Casimir bounds for a Heisenberg magnet in a field on a graph of six sites and seven bonds

Site i has spin sᵢ and spin vector Sᵢ (ħ = 1). Enclose the lowest eigenvalue E₀ of
  (a) H = 3S₁·S₂ + 2S₁·S₃ + 2S₂·S₃ + 3S₃·S₄ + 3S₃·S₅ + 3S₄·S₆ + 3S₅·S₆ − 6Σᵢ Sᵢᶻ, with all spins 1/2
  (b) H = S₁·S₂ + S₁·S₃ + S₂·S₃ + S₃·S₄ + S₃·S₅ + S₄·S₆ + S₅·S₆ − (3/2)Σᵢ Sᵢᶻ, with all spins 1/2

Bounds are rounded outwards (lower ones down, upper ones up). Percentages come from the rounded numbers as printed.

(a) Giving each term its own lowest eigenvalue, E₀ ≥ −129/4. Larger blocks can do better, and the addition of angular momenta solves some of them.

If the spins of two groups of sites add up to p ≥ q, the scalar product of their spin vectors is at least −q(p + 1). Two groups of sites whose spins add up to p and q have, at total spin S, a scalar product of at least [S(S+1) − p(p+1) − q(q+1)]/2. When a block's field μ equals one of its allowed values of S, S(S+1)/2 − μS is least there. Allowing single bonds to take shares of the field, write H as the sum of the left sides in
  −S₁ᶻ ≥ −1/2
  2(−S₂ᶻ) ≥ −1
  3(−S₄ᶻ) ≥ −3/2
  3[S₁·S₂ − (S₁ + S₂)ᶻ] ≥ 3[(2 − 2·(3/4))/2 − 1] = −9/4
  2[S₁·S₃ − (S₁ + S₃)ᶻ] ≥ 2[(2 − 2·(3/4))/2 − 1] = −3/2
  S₂·S₃ ≥ −(1/2)·(3/2) = −3/4
  S₂·S₃ − (S₂ + S₃)ᶻ ≥ (2 − 2·(3/4))/2 − 1 = −3/4
  3S₃·S₄ ≥ −3·(1/2)·(3/2) = −9/4
  3[S₃·S₅ − (S₃ + S₅)ᶻ] ≥ −9/4
  3[S₄·S₆ − (S₄ + S₆)ᶻ] ≥ −9/4
  3[S₅·S₆ − (S₅ + S₆)ᶻ] ≥ −9/4
The shared terms add up: −1 − 3 − 2 = −6 for S₁ᶻ; −2 − 3 − 1 = −6 for S₂ᶻ; −3 − 3 = −6 for S₄ᶻ, S₅ᶻ, S₆ᶻ; −2 − 1 − 3 = −6 for S₃ᶻ; 1 + 1 = 2 for S₂·S₃. So E₀ ≥ −69/4 = −17.25.

Allowing stars (a site with some of its neighbours), write H as the sum of the left sides in
  3[S₁·S₂ − (S₁ + S₂)ᶻ] ≥ −9/4
  3[S₄·S₆ − (S₄ + S₆)ᶻ] ≥ −9/4
  3[S₅·S₆ − (S₅ + S₆)ᶻ] ≥ −9/4
  2[S₃·(S₁ + S₅) − (3/2)(S₁ + S₃ + S₅)ᶻ] ≥ 2[(15/4 − 3/4 − 2)/2 − 9/4] = −7/2
  2[S₃·(S₂ + S₄) − (3/2)(S₂ + S₃ + S₄)ᶻ] ≥ −7/2
  S₃·(S₄ + S₅) ≥ −(1/2)·2 = −1
Here −3 − 2·(3/2) = −6 for S₁ᶻ, S₂ᶻ, S₄ᶻ, S₅ᶻ; −3 − 3 = −6 for S₆ᶻ; 2 + 1 = 3 for S₃·S₅, S₃·S₄; −2·(3/2) − 2·(3/2) = −6 for S₃ᶻ. So E₀ ≥ −59/4 = −14.75. Allowing fully connected groups gains nothing. Allowing bipartite blocks (two groups with every bond between them) gains nothing.

For an upper bound, take the state with
  S₄ + S₅ (spin 1) and S₃ + S₆ (spin 1) coupled to spin 1 up, with scalar product −1 and ⟨S₃ᶻ⟩ = ⟨S₄ᶻ⟩ = ⟨S₅ᶻ⟩ = ⟨S₆ᶻ⟩ = 1/4
  S₁ᶻ = S₂ᶻ = 1/2
In a group of sites at its largest spin p, Sᵢ acts as sᵢ/p times the group's spin, and an inner bond gives sᵢsⱼ. The moments follow from a rule: if spins p and q are coupled to total spin S with Sᶻ = S, the first has the mean z component [S(S+1) + p(p+1) − q(q+1)]/(2S + 2). A bond between separate factors of the state gives ⟨Sᵢᶻ⟩⟨Sⱼᶻ⟩. This gives ⟨H⟩ = 3·(1/2)·(1/2) + 2·(1/2)·(1/4) + 2·(1/2)·(1/4) + 3·(−1/4) + 3·(−1/4) + 3·(−1/4) + 3·(−1/4) − 6·2 = −55/4 = −13.75.

Hence −14.75 ≤ E₀ ≤ −13.75, a gap of 7.3% of the trial energy's depth below the spectrum's mean (at 0). Numerically (uncertified) E₀ ≈ −14.1928, so the lower bound has 56% of the slack.

(b) Term by term, E₀ ≥ −39/4.

Allowing single bonds to take shares of the field, write H as the sum of the left sides in
  −S₄ᶻ ≥ −1/2
  S₁·S₂ − (S₁ + S₂)ᶻ ≥ −3/4
  (1/2)S₁·S₃ ≥ −(1/2)·(1/2)·(3/2) = −3/8
  (1/2)[S₁·S₃ − (S₁ + S₃)ᶻ] ≥ (1/2)[(2 − 2·(3/4))/2 − 1] = −3/8
  (1/2)S₂·S₃ ≥ −3/8
  (1/2)[S₂·S₃ − (S₂ + S₃)ᶻ] ≥ −3/8
  S₃·S₄ ≥ −3/4
  (1/2)S₃·S₅ ≥ −3/8
  (1/2)[S₃·S₅ − (S₃ + S₅)ᶻ] ≥ −3/8
  (1/2)S₄·S₆ ≥ −3/8
  (1/2)[S₄·S₆ − (S₄ + S₆)ᶻ] ≥ −3/8
  S₅·S₆ − (S₅ + S₆)ᶻ ≥ −3/4
Here −1 − 1/2 = −3/2 for S₄ᶻ, S₁ᶻ, S₂ᶻ; 1/2 + 1/2 = 1 for S₁·S₃, S₂·S₃, S₃·S₅, S₄·S₆; −1/2 − 1/2 − 1/2 = −3/2 for S₃ᶻ; −1/2 − 1 = −3/2 for S₅ᶻ, S₆ᶻ. So E₀ ≥ −23/4 = −5.75.

Allowing stars, write H as the sum of the left sides in
  S₁·S₂ − (S₁ + S₂)ᶻ ≥ −3/4
  (1/5)[S₁·S₃ − (S₁ + S₃)ᶻ] ≥ (1/5)[(2 − 2·(3/4))/2 − 1] = −3/20
  (1/5)[S₂·S₃ − (S₂ + S₃)ᶻ] ≥ −3/20
  (2/5)[S₃·S₄ − (S₃ + S₄)ᶻ] ≥ (2/5)[(2 − 2·(3/4))/2 − 1] = −3/10
  (2/5)[S₃·S₅ − (S₃ + S₅)ᶻ] ≥ −3/10
  (2/5)[S₄·S₆ − (S₄ + S₆)ᶻ] ≥ −3/10
  (2/5)[S₅·S₆ − (S₅ + S₆)ᶻ] ≥ −3/10
  (1/5)[S₃·(S₁ + S₂) − (3/2)(S₁ + S₂ + S₃)ᶻ] ≥ (1/5)[(15/4 − 3/4 − 2)/2 − 9/4] = −7/20
  (3/5)S₃·(S₁ + S₂ + S₄ + S₅) ≥ −(3/5)·(1/2)·3 = −9/10
  (2/15)S₆·(S₄ + S₅) ≥ −(2/15)·(1/2)·2 = −2/15
  (7/15)[S₆·(S₄ + S₅) − (3/2)(S₄ + S₅ + S₆)ᶻ] ≥ (7/15)[(15/4 − 3/4 − 2)/2 − 9/4] = −49/60
Here −1 − 1/5 − (1/5)·(3/2) = −3/2 for S₁ᶻ, S₂ᶻ; 1/5 + 1/5 + 3/5 = 1 for S₁·S₃, S₂·S₃; −1/5 − 1/5 − 2/5 − 2/5 − (1/5)·(3/2) = −3/2 for S₃ᶻ; 2/5 + 3/5 = 1 for S₃·S₄, S₃·S₅; −2/5 − 2/5 − (7/15)·(3/2) = −3/2 for S₄ᶻ, S₅ᶻ, S₆ᶻ; 2/5 + 2/15 + 7/15 = 1 for S₄·S₆, S₅·S₆. So E₀ ≥ −4.45.

Over all pairs of a group with total spin S, Σ Sᵢ·Sⱼ = [S(S+1) − Σ sᵢ(sᵢ+1)]/2. Allowing fully connected groups, write H as the sum of the left sides in
  S₃·(S₄ + S₅) ≥ −1
  S₆·(S₄ + S₅) − (3/2)(S₄ + S₅ + S₆)ᶻ ≥ (15/4 − 3/4 − 2)/2 − 9/4 = −7/4
  S₁·S₂ + S₁·S₃ + S₂·S₃ − (3/2)(S₁ + S₂ + S₃)ᶻ ≥ (15/4 − 3·(3/4))/2 − 9/4 = −3/2
Here −1·(3/2) = −3/2 for S₆ᶻ, S₄ᶻ, S₅ᶻ, S₁ᶻ, S₂ᶻ, S₃ᶻ. So E₀ ≥ −17/4 = −4.25.

Allowing bipartite blocks, write H as the sum of the left sides in
  (4/7)[S₁·S₂ − (S₁ + S₂)ᶻ] ≥ (4/7)[(2 − 2·(3/4))/2 − 1] = −3/7
  (5/14)[S₄·S₆ − (S₄ + S₆)ᶻ] ≥ (5/14)[(2 − 2·(3/4))/2 − 1] = −15/56
  (5/14)[S₅·S₆ − (S₅ + S₆)ᶻ] ≥ −15/56
  (1/7)[S₃·(S₄ + S₅) − (3/2)(S₃ + S₄ + S₅)ᶻ] ≥ (1/7)[(15/4 − 3/4 − 2)/2 − 9/4] = −1/4
  (1/14)[S₃·(S₁ + S₂ + S₄) − 2(S₁ + S₂ + S₃ + S₄)ᶻ] ≥ (1/14)[(6 − 3/4 − 15/4)/2 − 4] = −13/56
  (1/14)[S₃·(S₁ + S₂ + S₅) − 2(S₁ + S₂ + S₃ + S₅)ᶻ] ≥ −13/56
  (3/7)S₃·(S₁ + S₂ + S₄ + S₅) ≥ −(3/7)·(1/2)·3 = −9/14
  (2/7)[S₆·(S₄ + S₅) − (3/2)(S₄ + S₅ + S₆)ᶻ] ≥ (2/7)[(15/4 − 3/4 − 2)/2 − 9/4] = −1/2
  (3/7)[S₁·S₂ + S₁·S₃ + S₂·S₃ − (3/2)(S₁ + S₂ + S₃)ᶻ] ≥ (3/7)[(15/4 − 3·(3/4))/2 − 9/4] = −9/14
  (5/14)[(S₃ + S₆)·(S₄ + S₅) − (S₃ + S₄ + S₅ + S₆)ᶻ] ≥ (5/14)[(2 − 2·2)/2 − 1] = −5/7
Here 4/7 + 3/7 = 1 for S₁·S₂; −4/7 − (1/14)·2 − (1/14)·2 − (3/7)·(3/2) = −3/2 for S₁ᶻ, S₂ᶻ; 5/14 + 2/7 + 5/14 = 1 for S₄·S₆, S₅·S₆; −5/14 − (1/7)·(3/2) − (1/14)·2 − (2/7)·(3/2) − 5/14 = −3/2 for S₄ᶻ, S₅ᶻ; −5/14 − 5/14 − (2/7)·(3/2) − 5/14 = −3/2 for S₆ᶻ; 1/7 + 1/14 + 3/7 + 5/14 = 1 for S₃·S₄, S₃·S₅; −(1/7)·(3/2) − (1/14)·2 − (1/14)·2 − (3/7)·(3/2) − 5/14 = −3/2 for S₃ᶻ; 1/14 + 1/14 + 3/7 + 3/7 = 1 for S₁·S₃, S₂·S₃. So E₀ ≥ −117/28 ≥ −4.1786.

For an upper bound, take the state with
  S₁ + S₂ + S₄ + S₅ (spin 2) and S₃ coupled to spin 3/2 up, with scalar product −3/2 and ⟨S₁ᶻ⟩ = ⟨S₂ᶻ⟩ = ⟨S₄ᶻ⟩ = ⟨S₅ᶻ⟩ = 9/20, ⟨S₃ᶻ⟩ = −3/10
  S₆ᶻ = 1/2
This gives ⟨H⟩ = 1/4 − 3/8 − 3/8 − 3/8 − 3/8 + (9/20)·(1/2) + (9/20)·(1/2) − (3/2)·2 = −19/5 = −3.8.

Hence −4.1786 ≤ E₀ ≤ −3.8, a gap of 10% of the trial energy's depth below the spectrum's mean (at 0). Numerically E₀ ≈ −3.8680, so the lower bound has 82% of the slack.